Lower bounds from smaller clusters, for a biexciton with hole mass 2 and electron mass 1 in a plane

Four point charges move in a continuous plane, with H = Σ pᵢ²/2mᵢ + Σᵢ<ⱼ qᵢqⱼ/rᵢⱼ and ħ = 1. Particles 1 to 4 have charges +1, +1, −1, −1 and masses 2, 2, 1, 1. E is the bottom of the spectrum, at zero total momentum, with identical particles symmetric in space. Labels such as 13 name groups of particles. Bound E by splitting H.

Bounds are rounded outwards (lower ones down, upper ones up). Gaps, and percentages of them, come from the printed numbers.

If H is split into pieces, E is at least the sum of their ground energies. An attraction −g/r with kinetic energy νk²/2, where the momentum k is conjugate to the separation, has the ground energy −2g²/ν. An isolated pair has ν = 1/mᵢ + 1/mⱼ:
attracting pairs | g | ν | energy alone
13, 14, 23, 24 | 1 | 1.5 | −4/3

Drop the repulsions (12, 34) and divide each particle's kinetic energy equally among its attractions. Rounded down, the pairs get ν₁₃ = ν₁₄ = ν₂₃ = ν₂₄ = 0.75, so E ≥ −2[4 × 1/0.75] ≥ −10.6667. Tuning the shares was found to gain under 1%.

At zero total momentum p₁ can be eliminated, and any combination Σcₙpₙ with cⱼ − cᵢ = 1 (and c₁ = 0) is conjugate to the separation of i and j. A semidefinite program picks
k₁₃ = 0.482p₂ + p₃ + 0.318p₄, ν₁₃ = 1.073
k₁₄ = 0.482p₂ + 0.318p₃ + p₄, ν₁₄ = 1.073
k₂₃ = −0.482p₂ + 0.518p₃ − 0.165p₄, ν₂₃ = 1.073
k₂₄ = −0.482p₂ − 0.165p₃ + 0.518p₄, ν₂₄ = 1.073
To three decimals, Σνk² is 0.997p₂² + 1.499p₃² + 1.499p₄² + 0.998p₂·p₃ + 0.998p₂·p₄ + 0.998p₃·p₄, and twice the kinetic energy is p₂² + 1.5p₃² + 1.5p₄² + p₂·p₃ + p₂·p₄ + p₃·p₄. Unrounded, the latter minus the former is positive semidefinite. So E ≥ −2[4 × 1/1.073] ≥ −7.4558.

A triple can also keep part of a repulsion. Each takes a positive part of the kinetic form, which fixes its three ν (rounded here, with their shares of the isolated values; the rest of each is spent in triples that lack that pair). Its energy is at least inf (hφ)/φ for its Hamiltonian h and any φ > 0 (Barta). Here log φ is a polynomial of 255 terms in compactified distances, and Bernstein expansions verify the infimum. With optimized shares:
134 (and likewise 234): potential −0.45/r₁₃ − 0.45/r₁₄ + 0.5/r₃₄, with ν₁₃ = 0.5842 (39%), ν₁₄ = 0.5842 (39%), ν₃₄ = 0.1777 (8.9%). Its pair 13 alone would have −0.6933, and the triple is above −0.77633.
123 (and likewise 124): potential −0.55/r₁₃ − 0.55/r₂₃ + 0.5/r₁₂, with ν₁₃ = 0.8327 (56%), ν₂₃ = 0.8327 (56%), ν₁₂ = 0.1074 (11%). Its pair 13 alone would have −0.7266, and the triple is above −0.95701.
So E ≥ −2 × 0.77633 − 2 × 0.95701 ≥ −3.4667.

From above, 200 correlated Gaussians give E ≤ −2.9429, in ball arithmetic. Relative to that energy:
pieces | E ≥ | gap | seconds
pairs, equal shares | −10.6667 | 262% | –
pairs, mixed momenta | −7.4558 | 153% | 0.02
triples | −3.4667 | 18% | 110
Thus −3.4667 ≤ E ≤ −2.9429, from the row for triples. Triples close 88% of the gap that pairs leave.

The rest is uncertified. The triples' own trial energies add up to −3.4358, so up to about 5.9% of their gap comes from bounding them, and the rest from the splitting. With the repulsions dropped, the best triples would give about −7.09. In the Gaussian state the repulsion is 1.18 (12) and 1.16 (34), or 52% of the pairs' gap of 4.5129. Each triple's mean in that state exceeds its bound. The last column is the loss, relative to |E|, of the best splitting without that triple and its copies.
triple | mean | excess, over all copies | loss without it
134 (×2) | −0.62699 | 0.29868 | 44%
123 (×2) | −0.84448 | 0.22506 | 58%

The relaxations' optimal ⟨1/r⟩, beside the Gaussian state's:
pairs | coupling | pairs' optimum | triples' optimum | Gaussians
12 | +1 | dropped | 1.1 | 1.18
13, 14, 23, 24 | −1 | 3.73 | 2.2 | 2.06
34 | +1 | dropped | 0.91 | 1.16